H₄³⁺ as an irregular planar cluster: a lower bound from the local energy of a combination of Slater functions

An electron moves around these fixed nuclei, with positions (x, y, z) in bohr:
  1: charge 1 at (4.5, −0.3, 0)
  2: charge 1 at (0.8, 2.1, 0)
  3: charge 1 at (−3.7, 1.6, 0)
  4: charge 1 at (−1.6, −3.5, 0)
E is the ground-state energy. In atomic units, without the constant repulsion between the nuclei, H = −∇²/2 + V, where V is the sum over the nuclei of −(charge)/(distance from the nucleus). Write Δ for ∇².
A variational calculation with many Gaussians gives E ≈ −1.1315 (computed). The task is to prove a lower bound without a basis set.

Terms that are alike share a coefficient, and are written as sums:
  Σ is over all the nuclei
  Σ_A is over nucleus 1
  Σ_B is over nucleus 2
  Σ_K is over the pair (1, 2), 4.4 apart
  Σ_L is over the pair (2, 3), 4.5 apart
  Σ_M is over the pair (3, 4), 5.5 apart
  Σ_N is over the pair (2, 4), 6.1 apart
  Σ_O is over the pair (1, 4), 6.9 apart
  Σ_T is over the triple (2, 3, 4)
  Σ_U is over the triple (1, 2, 4)
Inside a sum, a, b and d are the electron's distances from the first, second and third nucleus. So |∇a| = 1 and Δa = 2/a, and c = ∇a·∇b is the cosine of the angle between the directions to the two nuclei. Also r² = x² + y² + z².

For a positive function P, which may have cusps but no kink across a surface, the local energy of φ = P is
  W = Hφ/φ = V − ΔP/(2P).
For any state ψ, integration by parts gives ⟨ψ|H − W|ψ⟩ = ∫|∇ψ − ψ∇φ/φ|²/2 ≥ 0, so E ≥ inf W (Barta's inequality). If P is a linear combination of fixed functions, W ≥ a given bound is one linear constraint on the coefficients for each point, so the best bound comes from linear programs, and needs no integrals. Only a few constraints are active. Adding a multiple of f to P changes W at the rate ((V − W)f − Δf/2)/P. The sum of these rates, weighted by the active constraints' Lagrange multipliers, is the rate at which the best bound starts to change, so it gives the coefficient's sign. The exception is an f that outgrows P far away, as a negative coefficient would then make P negative. Limits are for ε → 0⁺. Where W diverges, the constraint is that its leading coefficient is not negative, and the rates are those of that coefficient. The rates use the printed coefficients. Multipliers and optimized values are only computed. The multipliers add up to 1, apart from those where W diverges, and negligible ones are left out. “Proved” means that P > 0 and W ≥ the bound were verified for all configurations by interval arithmetic on boxes, with 1/r as a coordinate far away, and with each pole bounded through its coefficient. Proved bounds are rounded down, and the gaps and their percentages come from the bounds and E as printed.

Far away, W tends to −k²/2 if P falls off as exp(−kr), so the bound can only approach E if k ≤ √(−2E) ≈ 1.50. Start with equal orbitals on all the nuclei, P = Σ(exp(−1.4a)). At a nucleus, W has a pole with coefficient 1.4/P minus the charge. For one nucleus of each kind:
  nucleus 1: P ≈ 1.002, coefficient 0.397
  nucleus 2: P ≈ 1.004, coefficient 0.394
  nucleus 3: P ≈ 1.002, coefficient 0.397
  nucleus 4: P ≈ 1.001, coefficient 0.399
No pole is negative, and E ≥ −1.67 is proved, which leaves a gap of 0.54 to the computed E. W is lowest at (−1.1, −0.3, 0), 3.1 from nucleus 2, which is constraint (1).

Each new term comes from a scan of simple ones, with exponents and constants sized from the variational calculation. Every candidate in turn is added, with all the coefficients roughly optimized, and is set aside if that fails or makes them very large. One of the rest is picked by how close its bound comes to the computed E, with a penalty for a long formula. The other candidates shown are sampled afterwards, favouring those that gain, but leaving out any that beat it or nearly tie. Pairs of the candidates shown are tried too, though some may be skipped. A pair is kept only if it looks clearly better than those tried that include the term picked and have no tiny coefficient. The search also tries dropping a term that it added earlier. These tries are reported only when they are adopted.

Round 1. About 180 candidates are tried for a term βf, including these:
  f = Σ_T(abd exp(−0.47a − 0.47b − 0.47d)).
  f = Σ_M(b² exp(−1.4a)), Δf = Σ_M((6 − 2.8b²/a + 1.96b² − 5.6bc) exp(−1.4a)). It outgrows P far away, so β ≥ 0.
  f = Σ_N((a + b)² exp(−0.7a − 0.7b)), Δf = Σ_N((4(a + b)/a − 1.4(a + b)²/a + 4(a + b)/b − 1.4(a + b)²/b + 4(1 + c) − 5.6(1 + c)(a + b) + 0.98(1 + c)(a + b)²) exp(−0.7a − 0.7b)). It outgrows P far away, so β ≥ 0.
  f = Σ_O(ab exp(−0.7a − 0.7b)), Δf = Σ_O((2a/b + 2b/a − 1.4a(2 + c) − 1.4b(2 + c) + 2c + 0.98ab(1 + c)) exp(−0.7a − 0.7b)). It outgrows P far away, so β ≥ 0.
With all the coefficients optimized again:
  f | rate at (1) | best β | bound
  Σ_T(abd exp(−0.47a − 0.47b − 0.47d)) | 8.4 | 0.47 | −1.45
  Σ_M(b² exp(−1.4a)) | −2.2 | no gain (meaning under about 1% of what is left to gain)
  Σ_N((a + b)² exp(−0.7a − 0.7b)) | 10 | 1.0 | −1.38
  Σ_O(ab exp(−0.7a − 0.7b)) | 0.66 | 4.9 | −1.52
Keep Σ_N((a + b)² exp(−0.7a − 0.7b)), so that P = Σ(exp(−1.4a)) + β Σ_N((a + b)² exp(−0.7a − 0.7b)).
With β = 1, E ≥ −1.39 is proved, which leaves a gap of 0.26.
At the optimum, the active constraint is:
  (1) (3.36, 0.53, 0), 1.4 from nucleus 1: multiplier 1

Round 2. About 180 candidates are tried for a term γf, including these:
  f = Σ_K(exp(−0.7a − 0.7b)/(a + b)), Δf = Σ_K((−1.4/(a(a + b)) − 1.4/(b(a + b)) + 0.98(1 + c)/(a + b) − 2/(a(a + b)²) − 2/(b(a + b)²) + 2.8(1 + c)/(a + b)² + 4(1 + c)/(a + b)³) exp(−0.7a − 0.7b)).
  f = y exp(−2√(5 + r²)), Δf = (4r²y/(5 + r²) + 2r²y/((5 + r²)√(5 + r²)) − 10y/√(5 + r²)) exp(−2√(5 + r²)).
  f = Σ_O(exp(−0.7a − 0.7b)/(a + b)), Δf = Σ_O((−1.4/(a(a + b)) − 1.4/(b(a + b)) + 0.98(1 + c)/(a + b) − 2/(a(a + b)²) − 2/(b(a + b)²) + 2.8(1 + c)/(a + b)² + 4(1 + c)/(a + b)³) exp(−0.7a − 0.7b)).
  f = Σ_A(a² exp(−4a)), Δf = Σ_A((6 − 24a + 16a²) exp(−4a)).
  f = Σ_B(a³ exp(−1.4a)), Δf = Σ_B((12a − 11.2a² + 1.96a³) exp(−1.4a)). It outgrows P far away, so on its own it needs γ ≥ 0.
  f = Σ_M((a + b)² exp(−0.7a − 0.7b)), Δf = Σ_M((4(a + b)/a − 1.4(a + b)²/a + 4(a + b)/b − 1.4(a + b)²/b + 4(1 + c) − 5.6(1 + c)(a + b) + 0.98(1 + c)(a + b)²) exp(−0.7a − 0.7b)).
With all the coefficients optimized again:
  f | rate at (1) | best γ | bound
  Σ_K(exp(−0.7a − 0.7b)/(a + b)) | 0.037 | 0.61 | −1.361
  y exp(−2√(5 + r²)) | −0.00017 | no gain
  Σ_O(exp(−0.7a − 0.7b)/(a + b)) | 0.00047 | 60 | −1.371
  Σ_A(a² exp(−4a)) | −0.024 | −1.3 | −1.361
  Σ_B(a³ exp(−1.4a)) | 0.38 | 0.075 | −1.350
  Σ_M((a + b)² exp(−0.7a − 0.7b)) | −0.015 | no gain
Some of their pairs, including the one that looked best, as γf + δg:
  f | g | best γ, δ | bound
  Σ_O(exp(−0.7a − 0.7b)/(a + b)) | Σ_A(a² exp(−4a)) | −14, −1.1 | −1.360
  Σ_K(exp(−0.7a − 0.7b)/(a + b)) | y exp(−2√(5 + r²)) | 0.61, −7.4 | −1.358
  Σ_K(exp(−0.7a − 0.7b)/(a + b)) | Σ_M((a + b)² exp(−0.7a − 0.7b)) | 3.0, 0.22 | −1.299
  Σ_K(exp(−0.7a − 0.7b)/(a + b)) | Σ_B(a³ exp(−1.4a)) | 0.53, 0.082 | −1.347
Keep Σ_K(exp(−0.7a − 0.7b)/(a + b)) and Σ_M((a + b)² exp(−0.7a − 0.7b)), so that P = Σ(exp(−1.4a)) + β Σ_N((a + b)² exp(−0.7a − 0.7b)) + γ Σ_K(exp(−0.7a − 0.7b)/(a + b)) + δ Σ_M((a + b)² exp(−0.7a − 0.7b)).
With δ = 0.23, γ = 3 and β = 0.5, E ≥ −1.301 is proved, which leaves a gap of 0.17.
At the optimum, the active constraints are:
  (1) (−0.1, 1.8, 0), 0.95 from nucleus 2: multiplier 0.49
  (2) (−2.4, 1.9, 0), 1.3 from nucleus 3: multiplier 0.34
  (3) (3.1, −0.7, 0), 1.5 from nucleus 1: multiplier 0.17

Round 3. About 180 candidates are tried for a term ηf, including these:
  f = Σ_L((b − a) exp(−1.4b)), Δf = Σ_L((−2/a + 2/b − 5.6 + 2.8a/b − 1.96a + 1.96b + 2.8c) exp(−1.4b)).
  f = Σ_U(exp(−0.47a − 0.47b − 0.47d)).
  f = Σ_L(exp(−0.7a − 1.4b)), Δf = Σ_L((−1.4/a − 2.8/b + 2.45 + 1.96c) exp(−0.7a − 1.4b)).
  f = Σ_A(a² exp(−1.4a)), Δf = Σ_A((6 − 8.4a + 1.96a²) exp(−1.4a)).
With all the coefficients optimized again:
  f | rates at (1), (2), (3) | weighted sum | best η | bound
  Σ_L((b − a) exp(−1.4b)) | 0.010, 1.1, −0.00045 | 0.38 | 0.083 | −1.280
  Σ_U(exp(−0.47a − 0.47b − 0.47d)) | −0.0012, −0.00072, 0.015 | 0.0017 | no gain
  Σ_L(exp(−0.7a − 1.4b)) | 0.0027, 0.044, −0.000025 | 0.016 | 3.2 | −1.282
  Σ_A(a² exp(−1.4a)) | −0.027, −0.0032, 0.60 | 0.088 | 0.10 | −1.297
Keep Σ_L((b − a) exp(−1.4b)), so that P = Σ(exp(−1.4a)) + β Σ_N((a + b)² exp(−0.7a − 0.7b)) + γ Σ_K(exp(−0.7a − 0.7b)/(a + b)) + δ Σ_M((a + b)² exp(−0.7a − 0.7b)) + η Σ_L((b − a) exp(−1.4b)).
With η = 0.08, δ = −0.01, γ = 6 and β = 0.6, E ≥ −1.283 is proved, which leaves a gap of 0.15.
At the optimum, the active constraints are:
  (1) (3.31, −1.26, 0), 1.5 from nucleus 1: multiplier 0.86
  (2) (0, 1.8, 0), 0.85 from nucleus 2: multiplier 0.11
  (3) (−3.9, 0.3, 0), 1.3 from nucleus 3: multiplier 0.03

Round 4. So far k = 1.4. Try other values in P = Σ(exp(−ka)) + β Σ_N((a + b)² exp(−0.5ka − 0.5kb)) + γ Σ_K(exp(−0.5ka − 0.5kb)/(a + b)) + δ Σ_M((a + b)² exp(−0.5ka − 0.5kb)) + η Σ_L((b − a) exp(−kb)), optimizing the coefficients for each:
  k = 1: no bound
  k = 1.2: −1.2657
  k = 1.3: −1.2660
  k = 1.4: −1.2800
  k = 1.5: −1.3474
Keep k = 1.2, so that P = Σ(exp(−1.2a)) + β Σ_N((a + b)² exp(−0.6a − 0.6b)) + γ Σ_K(exp(−0.6a − 0.6b)/(a + b)) + δ Σ_M((a + b)² exp(−0.6a − 0.6b)) + η Σ_L((b − a) exp(−1.2b)).
With η = 0.09, δ = −0.007, γ = 1 and β = 0.11, E ≥ −1.269 is proved, which leaves a gap of 0.14.

Round 5. About 180 candidates are tried for a term ζf, including these:
  f = Σ_O(exp(−1.2a − 0.6b)), Δf = Σ_O((−2.4/a − 1.2/b + 1.8 + 1.44c) exp(−1.2a − 0.6b)).
  f = Σ_L(exp(−0.96a − 0.24b)), Δf = Σ_L((−1.92/a − 0.48/b + 0.0576(17 + 8c)) exp(−0.96a − 0.24b)).
  f = Σ_L(a² exp(−1.2b)), Δf = Σ_L((6 − 2.4a²/b + 1.44a² − 4.8ac) exp(−1.2b)).
  f = Σ_O(exp(−0.24a − 0.96b)), Δf = Σ_O((−0.48/a − 1.92/b + 0.0576(17 + 8c)) exp(−0.24a − 0.96b)).
With all the coefficients optimized again:
  f | best ζ | bound
  Σ_O(exp(−1.2a − 0.6b)) | no gain
  Σ_L(exp(−0.96a − 0.24b)) | 2.2 | −1.217
  Σ_L(a² exp(−1.2b)) | no gain
  Σ_O(exp(−0.24a − 0.96b)) | −1.4 | −1.261
Keep Σ_L(exp(−0.96a − 0.24b)), so that P = Σ(exp(−1.2a)) + β Σ_N((a + b)² exp(−0.6a − 0.6b)) + γ Σ_K(exp(−0.6a − 0.6b)/(a + b)) + δ Σ_M((a + b)² exp(−0.6a − 0.6b)) + η Σ_L((b − a) exp(−1.2b)) + ζ Σ_L(exp(−0.96a − 0.24b)).
With ζ = 2, η = 0.07, δ = 0.002, γ = 9 and β = 0.15, E ≥ −1.219 is proved, which leaves a gap of 0.088.
At the optimum, the active constraints are:
  (1) (0.64, 0.75, 0), 1.4 from nucleus 2: multiplier 0.6
  (2) (−2.8, 0.5, 0), 1.4 from nucleus 3: multiplier 0.4
  (3) (ε − 3.7, 1.6, 0), on nucleus 3: the coefficient of 1/ε in W, multiplier 0.11

Round 6. The term Σ_M((a + b)² exp(−0.6a − 0.6b)) now adds little, as the others alone can reach −1.217.
Drop it, so that P = Σ(exp(−1.2a)) + β Σ_N((a + b)² exp(−0.6a − 0.6b)) + γ Σ_K(exp(−0.6a − 0.6b)/(a + b)) + η Σ_L((b − a) exp(−1.2b)) + ζ Σ_L(exp(−0.96a − 0.24b)).
With ζ = 2.2, η = 0.073, γ = 8 and β = 0.13, E ≥ −1.218 is proved, which leaves a gap of 0.087.
At the optimum, the active constraints are:
  (1) (0.64, 0.75, 0), 1.4 from nucleus 2: multiplier 0.6
  (2) (−2.8, 0.5, 0), 1.4 from nucleus 3: multiplier 0.4
  (3) (ε − 3.7, 1.6, 0), on nucleus 3: the coefficient of 1/ε in W, multiplier 0.11

Round 7. About 180 candidates are tried for a term δf, including these:
  f = Σ_K(exp(−0.24a − 0.96b)), Δf = Σ_K((−0.48/a − 1.92/b + 0.0576(17 + 8c)) exp(−0.24a − 0.96b)).
  f = Σ_N(exp(−0.6a − 1.2b)), Δf = Σ_N((−1.2/a − 2.4/b + 1.8 + 1.44c) exp(−0.6a − 1.2b)).
  f = Σ_N(exp(−1.2a)/(1 + b)), Δf = Σ_N((−2.4/(a(1 + b)) + 1.44/(1 + b) − 2/(b(1 + b)²) + 2.4c/(1 + b)² + 2/(1 + b)³) exp(−1.2a)).
  f = Σ_U(abd exp(−0.4a − 0.4b − 0.4d)). It outgrows P far away, so δ ≥ 0.
  f = Σ_N(a exp(−1.2b)), Δf = Σ_N((2/a − 2.4a/b + 1.44a − 2.4c) exp(−1.2b)).
  f = Σ_O((a − b) exp(−1.2a)), Δf = Σ_O((2/a − 2/b − 4.8 + 2.4b/a + 1.44a − 1.44b + 2.4c) exp(−1.2a)).
  f = Σ_K(a² exp(−1.2b)), Δf = Σ_K((6 − 2.4a²/b + 1.44a² − 4.8ac) exp(−1.2b)).
With all the coefficients optimized again:
  f | rates at (1), (2), (3) | weighted sum | best δ | bound
  Σ_K(exp(−0.24a − 0.96b)) | 0.019, −0.0078, −0.0023 | 0.0080 | 0.69 | −1.212
  Σ_N(exp(−0.6a − 1.2b)) | 0.000601, −0.00114, −0.000120 | −0.00011 | no gain
  Σ_N(exp(−1.2a)/(1 + b)) | 0.0089, −0.0032, −0.00091 | 0.0040 | 1.8 | −1.210
  Σ_U(abd exp(−0.4a − 0.4b − 0.4d)) | −0.15, −0.037, −0.18 | −0.12 | no gain
  Σ_N(a exp(−1.2b)) | −0.014, −0.064, −0.0082 | −0.035 | −0.077 | −1.215
  Σ_O((a − b) exp(−1.2a)) | 0.026, −0.00072, −0.00016 | 0.015 | 0.061 | −1.216
  Σ_K(a² exp(−1.2b)) | −1.6, −0.55, −0.42 | −1.2 | −0.012 | −1.202
Keep Σ_K(a² exp(−1.2b)), so that P = Σ(exp(−1.2a)) + β Σ_N((a + b)² exp(−0.6a − 0.6b)) + γ Σ_K(exp(−0.6a − 0.6b)/(a + b)) + η Σ_L((b − a) exp(−1.2b)) + ζ Σ_L(exp(−0.96a − 0.24b)) + δ Σ_K(a² exp(−1.2b)).
With δ = −0.011, ζ = 1.7, η = 0.079, γ = 5 and β = 0.12, E ≥ −1.204 is proved, which leaves a gap of 0.073.

So far, P = Σ(exp(−1.2a)) + 0.12 Σ_N((a + b)² exp(−0.6a − 0.6b)) + 5 Σ_K(exp(−0.6a − 0.6b)/(a + b)) + 0.079 Σ_L((b − a) exp(−1.2b)) + 1.7 Σ_L(exp(−0.96a − 0.24b)) − 0.011 Σ_K(a² exp(−1.2b))
gives E ≥ −1.204. The gap is 6.4% of the binding energy, −E.

The search went further. Those steps are left out, as each gained little or was not proved, but they did lead to a better bound. The best one proved is E ≥ −1.197, which leaves a gap of 0.066, and comes from
  P = Σ(exp(−1.2a)) + 0.13 Σ_N((a + b)² exp(−0.6a − 0.6b)) + 5 Σ_K(exp(−0.6a − 0.6b)/(a + b)) + 0.079 Σ_L((b − a) exp(−1.2b)) + 1.4 Σ_L(exp(−0.96a − 0.24b)) − 0.009 Σ_K(a² exp(−1.2b)) − 0.9z² exp(−1.2√(5 + r²))/(5 + r²).